Frustrating spins 5/2 on a 5-site fragment of the face-centred cubic lattice

All 5 sites have spin s = 5/2. H = Σ J Sᵢ·Sⱼ over 5 bonds:
J = 4 on 1–3, 2–4, 4–5
J = 1 on 1–4
J = x on 3–4
As x rises from 0, bound the first point x* at which the ground state's total spin changes.

Bounds are rounded outwards (lower ones down, upper ones up), and the intercepts and slopes of the states' lines are rounded up.

Write H = A + xB. For x ≤ 0, Lieb–Mattis applies to the sublattices {1,2,5} and {3,4}, of spins 3×5/2 = 15/2 and 2×5/2 = 5, so S = 5/2. Let E be the lowest energy with S = 5/2, and F that of the other 12 sectors. Certified diagonalization (<0.1 s) gives, at x = 0:
S | multiplets | energy ≥ | slope ⟨B⟩ ≤
1/2 | 45 | −81.074 | 3.594
3/2 | 84 | −90.896 | 3.373
5/2 | 111 | −97.843 | 4.444
7/2 | 120 | −93.801 | 2.463
9/2 | 115 | −86.605 | 1.275
11/2 | 100 | −75.861 | 0.819
The 7 sectors left out have energy ≥ −61.786.

Split B into solvable pieces:
  S₃·S₄ ≥ −(5/2)×(5/2 + 1) = −8.75
So B ≥ −8.75. By Weyl, F ≥ −93.801 − 8.75x while E's state at x = 0 gives E ≤ −97.842 + 4.444x, so x* ≥ 4.041/13.194 ≥ 0.306.

E and F are concave, so they lie above their chords and below their states' lines ⟨A⟩ + x⟨B⟩. The spin holds while one of E's lines is under F's chords, and has changed once one of F's lines is under E's chords.
x = 2: E ≥ −97.97 with line −88.492 − 4.738x, and F ≥ −95.823 (S = 7/2) with line −87.596 − 4.112x.
  −97.842 + 4.444x minus F's chord is −4.041 at 0 and 6.869 at 2, so x* ≥ 2×4.041/10.91 ≥ 0.74.
x = 1: E ≥ −95.001 with line −94.999 + 0.001x, and F ≥ −93.043 (S = 7/2) with line −91.91 − 1.131x.
  [0, 1] is safe: at worst, where two of E's lines meet at 2.843/4.443, −94.998 < −93.316.
  [1, 2] is safe: at worst, where two of E's lines meet at 6.507/4.739, −94.997 < −94.081.

So S = 5/2 for every x up to 2, and x* is larger, if it exists. Classical spins start to cant near 0.800. Further diagonalization finds a ground state with S = 5/2 at x = 3, 5 and 10.